Ground-space overlaps and the gap of a 5-state chain with a matrix-product ground state

On an infinite chain with the states |0⟩, |1⟩, |2⟩, |3⟩, |4⟩, Ω has amplitudes ⋯A(s₁)A(s₂)⋯, where
A(0) = [[0,2,2], [1,0,0], [−2,0,0]]
A(1) = [[0,1,−2], [−2,0,0], [−2,0,0]]
A(2) = [[2,0,0], [0,−2,−1], [0,1,−1]]
A(3) = [[1,0,0], [0,1,2], [0,2,0]]
A(4) = [[2,0,0], [0,−2,−2], [0,1,3]]
In H = Σhᵢ, each h projects 2 adjacent sites on the kernel of their density matrix in Ω. Bound the bulk gap Δ.

All bounds are rounded outwards (lower ones down, upper ones up). Percentages come from the printed bounds.

The entries of A(s₁)A(s₂) give the 2-site states that occur in Ω:
(1,1): −2|00⟩ − 8|01⟩ + 5|10⟩ + 2|11⟩ + 4|22⟩ + 2|23⟩ + 4|24⟩ + 2|32⟩ + |33⟩ + 2|34⟩ + 4|42⟩ + 2|43⟩ + 4|44⟩
(1,2): −2|02⟩ + 6|03⟩ − 2|04⟩ − 4|12⟩ − 3|13⟩ − 4|14⟩ + 4|20⟩ + 2|21⟩ + 2|30⟩ + |31⟩ + 4|40⟩ + 2|41⟩
(1,3): −4|02⟩ + 4|03⟩ + 2|04⟩ + |12⟩ + 2|13⟩ − 8|14⟩ + 4|20⟩ − 4|21⟩ + 2|30⟩ − 2|31⟩ + 4|40⟩ − 4|41⟩
(2,1): 2|02⟩ + |03⟩ + 2|04⟩ − 4|12⟩ − 2|13⟩ − 4|14⟩ + 6|21⟩ − 3|30⟩ − 6|31⟩ + 2|40⟩ + 8|41⟩
(2,2): 2|00⟩ + |01⟩ − 4|10⟩ − 2|11⟩ + 3|22⟩ − 4|23⟩ + 3|24⟩ + 5|33⟩ + 2|42⟩ − 6|43⟩ + 2|44⟩
(2,3): 2|00⟩ − 2|01⟩ − 4|10⟩ + 4|11⟩ + 3|22⟩ − 4|23⟩ + |24⟩ − 3|32⟩ + 2|33⟩ + 4|34⟩ + 4|42⟩ − 4|43⟩ − 2|44⟩
(3,1): −4|02⟩ − 2|03⟩ − 4|04⟩ − 4|12⟩ − 2|13⟩ − 4|14⟩ + 3|20⟩ + 2|30⟩ − 4|31⟩ − 5|40⟩ − 8|41⟩
(3,2): −4|00⟩ − 2|01⟩ − 4|10⟩ − 2|11⟩ − 3|22⟩ − |23⟩ − 3|24⟩ − 4|32⟩ + 2|33⟩ − 4|34⟩ + |42⟩ + 7|43⟩ + |44⟩
(3,3): −4|00⟩ + 4|01⟩ − 4|10⟩ + 4|11⟩ + 2|23⟩ − 5|24⟩ − 2|32⟩ + 4|33⟩ − 4|34⟩ − 4|42⟩ + 2|43⟩ + 7|44⟩
They span 9 of 25 dimensions. Products of length 2 span all 3×3 matrices and 3 sites have exactly 9 zero-energy states. So on any longer stretch those differ only by their end indices, and Ω is the infinite chain's only one.

Lower bounds. Let εₘ be the least nonzero level of m consecutive terms with open ends. Terms more than 1 apart commute, so their products are ≥ 0, and ‖h‖ ≤ 1. Squaring the block and adding its translates, as Knabe did, then gives Δ ≥ (mεₘ − 1)/(m − 1), which no length below makes positive. A semidefinite program also looks for a γ for which H² − γH splits into positive m-term pieces and positive distant products, so Δ ≥ γ.
m | largest matrix | εₘ ≥ | unknowns in the program | γ | seconds
2 | 63 | 0.1506 | 72 | fails (≈ −0.38) | 0.1
3 | 313 | 0.1602 | – | not run | 0.1

The transfer map E(X) = ΣA(s)XA(s)ᵀ is [[9,5,2,2,8], [5,9,8,8,9], [2,−2,−4,1,−5], [2,−2,1,−4,−5], [8,6,2,2,10]] on X₁₁,X₂₂,X₂₃,X₃₂,X₃₃ and [[−7,−4,0,6], [6,4,−6,0], [0,6,−7,−4], [−6,0,6,4]] on X₁₂,X₁₃,X₂₁,X₃₁. From (x + 7)(x + 5)(x − 4)(x² + 3x + 92)(x⁴ − 25x³ + 78x² − 32x − 462) = 0 its top eigenvalue is λ = 21.49, with left eigenvector L = [[1,0,0], [0,0.7163,0.3907], [0,0.3907,0.9177]] and right R = [[1,0,0], [0,0.9137,−0.2172], [0,−0.2172,1.098]]. The next in modulus is 9.59e^(±0.55πi), so the correlation length is 1.24.

Inner products of n-site ground states are entries of Eⁿ, here block by block:
E²: [[178,130,68,68,177], [194,128,76,76,131], [−38,−32,−5,−30,−37], [−38,−32,−30,−5,−37], [190,146,78,78,198]]; [[−11,12,60,−18], [−18,−44,18,60], [60,−18,−11,12], [18,60,−18,−44]]
E³: [[3940,2850,1546,1546,3684], [3738,2604,1446,1446,3254], [−868,−630,−416,−291,−787], [−868,−630,−291,−416,−787], [4336,3140,1710,1710,4034]]; [[257,452,−600,−378], [−498,4,498,60], [−600,−378,257,452], [498,60,−498,4]]
They fix δ = ‖G_XY G_YZ − G_XYZ‖, where G projects on the zero-energy states of adjacent stretches X, Y, Z. Following Fannes, Nachtergaele and Werner, cover the chain by blocks XY of m terms, s = |X| = |Z| sites apart. Each is at least εₘ(1 − G), and those projectors add up to an operator with gap at least 1 − 2δ. Averaging over the s placements gives Δ ≥ (s/m)εₘ(1 − 2δ):
2+1+2 sites: δ ≤ 0.637, no bound
2+2+2 sites: δ ≤ 0.243, Δ ≥ (2/3)·0.1602·0.514 ≥ 0.0548
Nachtergaele's martingale method instead sorts an excitation by the leftmost site Z at which it leaves the ground space. If YZ has n sites and m terms, X is infinite and δ√n < 1, then Δ ≥ εₘ(1 − δ√n)²/m:
∞+2+1 sites: δ ≤ 0.269, δ√3 ≤ 0.466, Δ ≥ 0.1506·0.534²/2 ≥ 0.0214
∞+3+1 sites: δ ≤ 0.122, δ√4 ≤ 0.244, Δ ≥ 0.1602·0.756²/3 ≥ 0.0305

One site has density matrix [[0.1706,0.0166,0,0,0], [0.0166,0.2957,0,0,0], [0,0,0.1548,0.0024,0.0637], [0,0,0.0024,0.1546,0.0070], [0,0,0.0637,0.0070,0.2243]]. A single mode Σₓe^(ikx)(Oₓ − ⟨O⟩)Ω is orthogonal to Ω, so Δ is at most its energy f/S, where f and S are the Fourier sums over all x of ⟨O₀†HOₓ⟩ and of the connected Cₓ = ⟨O₀†Oₓ⟩. Cₓ and S come from unrounded values. The 9 best distinct bounds from the |s⟩⟨t|, with k the best multiple of π/2 or π/3 for each O:
O | ⟨O⟩ | C₀, C₁, C₂ | f | k | S | Δ ≤
|1⟩⟨0| | 0.0166 | 0.170, −0.0406, 0.00555 | 0.159 − 0.0128 cos k | π | 0.266 | 0.646
|1⟩⟨1| | 0.296 | 0.208, −0.0321, −0.00699 | 0.2415 − 0.05784 cos k | π/2 | 0.2221 | 1.09
|1⟩⟨2| | 0 | 0.155, −0.0367, −0.0116 | 0.13566 − 0.030501 cos k | 2π/3 | 0.21652 | 0.697
|1⟩⟨3| | 0 | 0.155, 0.0129, −0.0117 | 0.150 + 0.0297 cos k | π/2 | 0.180 | 0.834
|1⟩⟨4| | 0 | 0.224, 0.0298, 0.00456 | 0.2130 + 0.02875 cos k | 0 | 0.2956 | 0.818
|4⟩⟨0| | 0 | 0.171, 0.0136, −0.0128 | 0.17756 + 0.031189 cos k | π/2 | 0.20433 | 0.869
|4⟩⟨1| | 0 | 0.296, 0.0298, 0.00456 | 0.345 + 0.0439 cos k | 0 | 0.367 | 1.06
|4⟩⟨2| | 0.0637 | 0.151, 0.0208, 0.00174 | 0.174 + 0.0299 cos k | 0 | 0.197 | 1.04
|4⟩⟨3| | 0.00705 | 0.155, −0.0141, 0.00612 | 0.1715 − 0.01654 cos k | π | 0.1982 | 0.949
Optimizing a plane wave of one tensor that replaces the A's on 1, 2, 3 sites (36, 180, 900 parameters, 7 s) gives Δ ≤ 0.177, 0.155, 0.153 at k = 9π/16.

So 0.0548 ≤ Δ ≤ 0.153, a width of 64% of the upper bound. Overlapping blocks reach 36% of the upper bound, and the martingale method 20%.